A lower bound from overlapping impurity models for a 2×7 ladder in the attractive Hubbard model

The 14 sites have one orbital each, and the 19 bonds are 1–2–…–7, 8–9–…–14, 1–8, 2–9, 3–10, 4–11, 5–12, 6–13 and 7–14. The Hamiltonian is H = −t Σ hᵢⱼ + U Σ nᵢ↑nᵢ↓, where hᵢⱼ = Σσ (c†ᵢσ cⱼσ + h.c.) hops along a bond. Here t = 1 and U = −3, so energies are in units of t.

We bound E₀, the lowest energy of this finite lattice model with 12 electrons, by writing H as small impurity models plus free electrons.

Bounds are rounded outwards (lower ones down, upper ones up, after a tiny safety margin that can shift even round values). Gaps and their percentages come from the printed numbers.

The one-electron levels are ±2.848, ±2.414, ±1.765, ±1, ±0.848, ±0.414 and ±0.235, so 12 free electrons close a shell below a gap of 0.179. The best determinant found gives −27.189 and a matrix-product state of bond dimension 320 gives E₀ ≤ −28.673. The difference, 1.484, serves as the correlation energy.

Let P be the spin-summed density matrix of free electrons at a temperature τ. For τ = 0.7, the best of seven tried for single sites, the chemical potential is −0.38 and the occupations, each rounded from its full value, are 1.94, 1.90, 1.76, 1.41, 1.32, 1.02, 0.89, 0.59, 0.49, 0.29, 0.24, 0.09, 0.04 and 0.02. In P, site i is tied to just one other orbital, its bath fᵢ ∝ Σ Pᵢⱼcⱼ over j ≠ i. Since −3n↑n↓ = −1.5(n − 1)² − 1.5(n − 1), we take from H, for each site, the two-orbital piece −1.5(nᵢ − 1)² − vΣσ(c†ᵢσfᵢσ + h.c.) + a(nᵢ − 1) + b(Σσ f†ᵢσfᵢσ − 1), with fᵢ normalized. What remains has no interaction, and the lowest energies of all the parts add up to a lower bound, although the fᵢ overlap. A piece's lowest energy is taken over all electron numbers. Below, fᵢ is row i of 100P, rounded and without its smallest entries, for the first of the equivalent sites; v, a and b are tuned; and the slack is the piece's mean in the symmetry-averaged trial state less its bound.

sites | fᵢ ∝ | v | a | b | energy ≥ | slack
1, 7, 8, 14 | 46c₈ + 42c₂ − 11c₁₀ + 8c₉ − 3c₁₁ + 2c₃ − 2c₄ + 2c₁₂ | 0.49 | 0.26 | 0.22 | −1.9868 | 0.101
2, 6, 9, 13 | 42c₁ + 41c₃ + 34c₉ − 10c₁₁ + 8c₈ + 5c₁₀ + 2c₄ − 2c₅ − 2c₁₂ | 0.49 | 0.26 | 0.22 | −1.9868 | 0.139
3, 5, 10, 12 | 41c₂ + 41c₄ + 36c₁₀ − 11c₈ − 10c₁₂ + 6c₁₁ + 5c₉ + 2c₁ + 2c₅ − 2c₆ − 2c₁₃ + 2c₁₄ | 0.56 | 0.22 | 0.18 | −2.1001 | 0.142
4, 11 | 41c₃ + 41c₅ + 36c₁₁ − 10c₉ − 10c₁₃ + 6c₁₀ + 6c₁₂ − 3c₈ − 3c₁₄ − 2c₁ + 2c₂ + 2c₆ − 2c₇ | 0.53 | 0.23 | 0.17 | −2.0537 | 0.134

The 14 pieces add up to at least −28.4022. H's one-body matrix less theirs has eigenvalues e = −1.919, −1.610, −1.014, −0.505, −0.461, −0.442, −0.441, −0.439, −0.431, −0.389, −0.380, 0.109, 0.629 and 1.053, and the remainder is Σ e(n − 1) over those orbitals, plus (U/2)(12 − 14) = 3. With 12 electrons Σ e(n − 1) is at least −5.662, so E₀ ≥ 3 − 5.662 − 28.4022 = −31.0642. The 14 pieces' slacks add up to 1.796, which is 75% of the 2.3912 between this and the upper bound. The pieces take so much hopping that the gap at the Fermi level shrinks from 0.179 to almost nothing in the remainder.

With P unrounded, τ sets how far the baths reach. A piece can also be a bond with its baths (orthogonalized to it and each other), any one-body terms and tuned shares of U. Each bound is found and verified in about 0.1 s for sites and 0.7 s for bonds, and gaps are shares of the correlation energy.

τ | neighbours' share of Σ Pᵢⱼ², i ≠ j | E₀ ≥ from 14 sites | gap | E₀ ≥ from 19 bonds | gap
0.1 | 79% | −31.943 | 220% | −30.627 | 132%
0.2 | 82% | −31.555 | 194% | −30.479 | 122%
0.3 | 86% | −31.318 | 178% | −30.266 | 107%
0.5 | 91% | −31.085 | 163% | −29.927 | 85%
0.7 | 95% | −31.071 | 162% | −29.749 | 73%
1 | 97% | −31.214 | 171% | −29.656 | 66%
2 | 99% | −31.565 | 195% | −29.864 | 80%

At τ = 1, the 34 connected triples with their baths (up to six orbitals, 30 s) give E₀ ≥ −29.292, a gap of 42%. Without baths, the bounds and gaps are −36.579 (533%) for sites, −34.493 (392%) for bonds, −32.806 (279%) for triples and −31.034 (159%) for connected sets of four. At best, −29.292 ≤ E₀ ≤ −28.673. At other U, the best of those temperatures give:

U | best determinant | E₀ ≤ | τ | E₀ ≥ from sites | gap | τ | E₀ ≥ from bonds | gap
−0.5 | −19.877 | −19.935 | 0.1 | −20.309 | 645% | 0.1 | −20.119 | 317%
−1 | −21.180 | −21.418 | 0.2 | −22.236 | 344% | 0.1 | −21.889 | 198%
−2 | −23.841 | −24.782 | 0.5 | −26.518 | 184% | 0.7 | −25.600 | 87%
−4 | −31.406 | −33.033 | 1 | −35.806 | 170% | 1 | −34.110 | 66%
−8 | −52.084 | −53.383 | 2 | −56.018 | 203% | 2 | −54.212 | 64%